The Neumann gap of a polyomino of 25 squares

· · · · · A B C
· · D E F G H ·
· · · I · J · ·
· K L M · N · ·
· O P · · · · ·
· Q R S T · · ·
U V W X Y · · ·

With ∂ψ/∂n = 0 on the boundary of these 25 unit squares, the continuum −∇² has λ₁ = 0. Bound λ₂. Where is its eigenfunction steepest?

Bounds are rounded outwards (lower ones down, upper ones up). Widths come from the printed bounds.

Let m be the mean of ψ on a square. Over adjacent pairs, Σ(m − m′)² ≤ ∫|∇ψ|², and the variance within the squares is at most ∫|∇ψ|²/π². Adding the variances between and within them gives 1/λ₂ ≤ 1/a + 1/π², where a is the gap of the squares' graph Laplacian.

Dropping BH, OP, QR, VW, WX and XY leaves a tree. Join every pair of squares by its path. By Cauchy–Schwarz, 25/a is at most the largest total length of the paths through one link.

link | smaller side | sizes | each side's summed distances to it | total length
LM | ABCDEFGHIJMN | 12, 13 | 47, 37 | 12×13 + 13×47 + 12×37 = 1211
IM | ABCDEFGHIJN | 11, 14 | 36, 50 | 11×14 + 14×36 + 11×50 = 1208
EI | ABCDEFGHJN | 10, 15 | 26, 64 | 10×15 + 15×26 + 10×64 = 1180
EF | ABCFGHJN | 8, 17 | 17, 80 | 8×17 + 17×17 + 8×80 = 1065
FG | ABCGHJN | 7, 18 | 10, 97 | 7×18 + 18×10 + 7×97 = 985
LP | PRSTWXY | 7, 18 | 15, 74 | 7×18 + 18×15 + 7×74 = 914
PR | RSTWXY | 6, 19 | 9, 92 | 6×19 + 19×9 + 6×92 = 837
KL | KOQUV | 5, 20 | 10, 81 | 5×20 + 20×10 + 5×81 = 705
RS | STXY | 4, 21 | 4, 112 | 4×21 + 21×4 + 4×112 = 616
KO | OQUV | 4, 21 | 6, 101 | 4×21 + 21×6 + 4×101 = 614
OQ | QUV | 3, 22 | 3, 122 | 3×22 + 22×3 + 3×122 = 498
AG | ABC | 3, 22 | 3, 119 | 3×22 + 22×3 + 3×119 = 489
QV | UV | 2, 23 | 1, 144 | 2×23 + 23×1 + 2×144 = 357
AB | BC | 2, 23 | 1, 141 | 2×23 + 23×1 + 2×141 = 351
ST | TY | 2, 23 | 1, 134 | 2×23 + 23×1 + 2×134 = 337
GJ | JN | 2, 23 | 1, 122 | 2×23 + 23×1 + 2×122 = 313
UV | U | 1, 24 | 0, 167 | 24 + 167 = 191
BC | C | 1, 24 | 0, 164 | 24 + 164 = 188
TY | Y | 1, 24 | 0, 157 | 24 + 157 = 181
JN | N | 1, 24 | 0, 145 | 24 + 145 = 169
SX | X | 1, 24 | 0, 136 | 24 + 136 = 160
GH | H | 1, 24 | 0, 124 | 24 + 124 = 148
RW | W | 1, 24 | 0, 119 | 24 + 119 = 143
DE | D | 1, 24 | 0, 104 | 24 + 104 = 128

So a ≥ 25/1211 and λ₂ ≥ 0.0206. The full Laplacian has the diagonal (2, 3, 1, 1, 3, 2, 4, 2, 2, 2, 2, 3, 2, 1, 3, 3, 3, 4, 3, 2, 1, 3, 3, 3, 2). With 0.0323 taken off it, the pivots are 1.97, 2.46, 0.561, 0.968, 1.93, 1.45, 2.59, 0.556, 1.15, 1.00, 1.97, 2.46, 0.622, −0.148, 2.34, 1.86, 2.39, 2.74, 2.60, 1.58, 0.968, 1.39, 1.45, 1.40, 0.00050. Only N's is negative, so a > 0.0323 and λ₂ ≥ 0.0321. From above, try a bilinear ψ with these corner values:

  ·   ·   ·   ·   ·  21  21  23  23
  ·   ·   8   9  12  18  21  22  23
  ·   ·   8   7   9  19  21  22   ·
  · −10  −9  −2   0  21  21   ·   ·
  · −11 −10  −7  −3  22  22   ·   ·
  · −13 −13 −14 −17 −17   ·   ·   ·
−16 −15 −15 −16 −17 −17   ·   ·   ·
−16 −16 −16 −16 −17 −17   ·   ·   ·

Summed from A to Y, ∫|∇ψ|² = (36 + 16 + 4 + 10 + 76 + 406 + 40 + 6 + 510 + 16 + 12 + 220 + 154 + 6 + 40 + 172 + 24 + 30 + 34 + 0 + 4 + 6 + 4 + 6 + 0)/6 = 916/3, ∫ψ² = (14778 + 17038 + 18634 + 2308 + 3118 + 7768 + 14062 + 16644 + 696 + 15136 + 3606 + 1870 + 400 + 16644 + 4990 + 4438 + 7068 + 7584 + 9232 + 10404 + 8932 + 8652 + 8932 + 9804 + 10404)/36 = 111571/18 and ∫ψ = −3/2. Without its mean, ψ gives λ₂ ≤ 0.0493. On triangles of diameter h, Crouzeix–Raviart elements with Liu's correction, and conforming linear ones, give these lower and upper bounds:

h | edges | lower | upper | width/upper | time
1 | 170 | 0.0370 | 0.0495 | 25% | 10 ms
1/2 | 640 | 0.0399 | 0.0449 | 11% | 30 ms
1/4 | 2480 | 0.0412 | 0.0433 | 4.8% | 40 ms
1/8 | 9760 | 0.04183 | 0.04261 | 1.8% | 0.4 s (also bounding λ₃ to λ₆)

As the last mesh also gives λ₃ ≥ 0.256, the level is simple. An accurate trial state spends these percentages of its kinetic energy in each square, uncertified:

 ·  ·  ·  ·  ·  1  1 <1
 ·  · <1  9 18  4  1  ·
 ·  ·  · 24  ·  1  ·  ·
 ·  1 12 13  · <1  ·  ·
 ·  2  8  ·  ·  ·  ·  ·
 ·  2  2  1 <1  ·  ·  ·
<1 <1 <1 <1 <1  ·  ·  ·

F, I and M take 55% of it, on 12% of the area.